Quantum Max Cut on a graph with 7 vertices and 8 edges

On 7 qubits, hᵢⱼ = (1 − SWAPᵢⱼ)/2 projects on a singlet. Bound the top eigenvalue λ of Σ hᵢⱼ over the 8 edges 1–2, 2–3, 2–4, 4–5, 4–7, 5–6, 5–7, 6–7.

Bounds are rounded outwards (lower ones down, upper ones up). Percentages come from the printed bounds, and the share of λ that the matching achieves is rounded down.

Any state's score bounds λ from below. A maximum cut, {1,3,4,6} | {2,5,7}, misses 5–7, and scores 7/2 as a product state. Singlets on the matching 2–3, 4–7, 5–6 leave 1/4 on the other edges, and score 3 + 5/4 = 4.25.

From above, a star of d edges has Σh ≤ (d+1)/2, so the positive parts of 2⟨h⟩ − 1 form a fractional matching. Its dual, yᵢ + yⱼ ≥ 1 with y = 1 on {2} and 1/2 on {4,5,6,7} (0 elsewhere), gives λ ≤ (8 + 3)/2 = 5.5.

Squares of Hermitian operators are nonnegative, and expand by h² = h and {hᵢⱼ, hᵢₖ} = (hᵢⱼ + hᵢₖ − hⱼₖ)/2.
  (7 − 4(h₁₂ + h₂₃) − 2h₂₄)² = 49 − 28(h₁₂ + h₂₃) − 16h₂₄ − 8h₁₃ − 4(h₁₄ + h₃₄), weight 9
  (2 − (h₂₄ + h₄₅ + h₄₇))² = 4 − 2(h₂₄ + h₄₅ + h₄₇) − 0.5(h₂₅ + h₂₇ + h₅₇), weight 6
  (5 − h₂₄ − 3(h₄₅ + h₄₇))² = 25 − 6h₂₄ − 15(h₄₅ + h₄₇) − 1.5(h₂₅ + h₂₇) − 4.5h₅₇, weight 16
  (3 − 2(h₅₆ + h₅₇ + h₆₇))² = 9 − 6(h₅₆ + h₅₇ + h₆₇), weight 42
The weighted sum is ≥ 0, with constant 9×49 + 6×4 + 16×25 + 42×9 = 1243. Dropping non-edges, each coefficient of −h should reach 252:
  1–2, 2–3: 9×28 = 252
  2–4: 9×16 + 6×2 + 16×6 = 252
  4–5, 4–7: 6×2 + 16×15 = 252
  5–6, 6–7: 42×6 = 252
  5–7: 6×0.5 + 16×4.5 + 42×6 = 327
So λ ≤ 1243/252 < 4.9326.

Diagonalization certifies 4.84152 ≤ λ ≤ 4.84153. Measured from the lower end, the stars are 14% off and these squares 1.9%. At level k of a hierarchy, a semidefinite program finds the best sum of squares of degree-k polynomials in Paulis or swaps:
  Pauli level 1 (12 moments): λ ≤ 6.5001, 34% off
  swap level 1 (53 moments): λ ≤ 4.8462, 0.097% off
  Pauli level 2 (53 moments): λ ≤ 4.84232, 0.017% off
  swap level 2 (89 moments, 0.3 s): λ ≤ 4.84153, <0.001% off

Uncertified ⟨h⟩ at swap level 1 (in brackets, the top eigenstate), for one edge of each symmetry class: 0.73 (0.73) on 1–2, 0.45 (0.44) on 2–4, 0.72 (0.72) on 4–5, 0.75 (0.75) on 5–6, 0.003 (0.00) on 5–7.

Total spin 7/2 scores 0. For each lower total spin S, the top eigenvalue, and its bound from swap level 1 with ⟨hS²⟩ = S(S+1)⟨h⟩ imposed:
  S = 5/2, irrep [6,1], dimension 7 − 1 = 6: x/2 ≈ 2.388, where x⁴ − 11x³ + 40x² − 52x + 14 = 0; bound 2.388
  S = 3/2, irrep [5,2], dimension 21 − 7 = 14: 4; bound 4.063
  S = 1/2, irrep [4,3], dimension 35 − 21 = 14: 4.842; bound 4.847
Only S = 1/2 has a bound reaching λ.

By the printed squares alone, the matching achieves 4.25/4.9326 ≥ 86.1% of λ.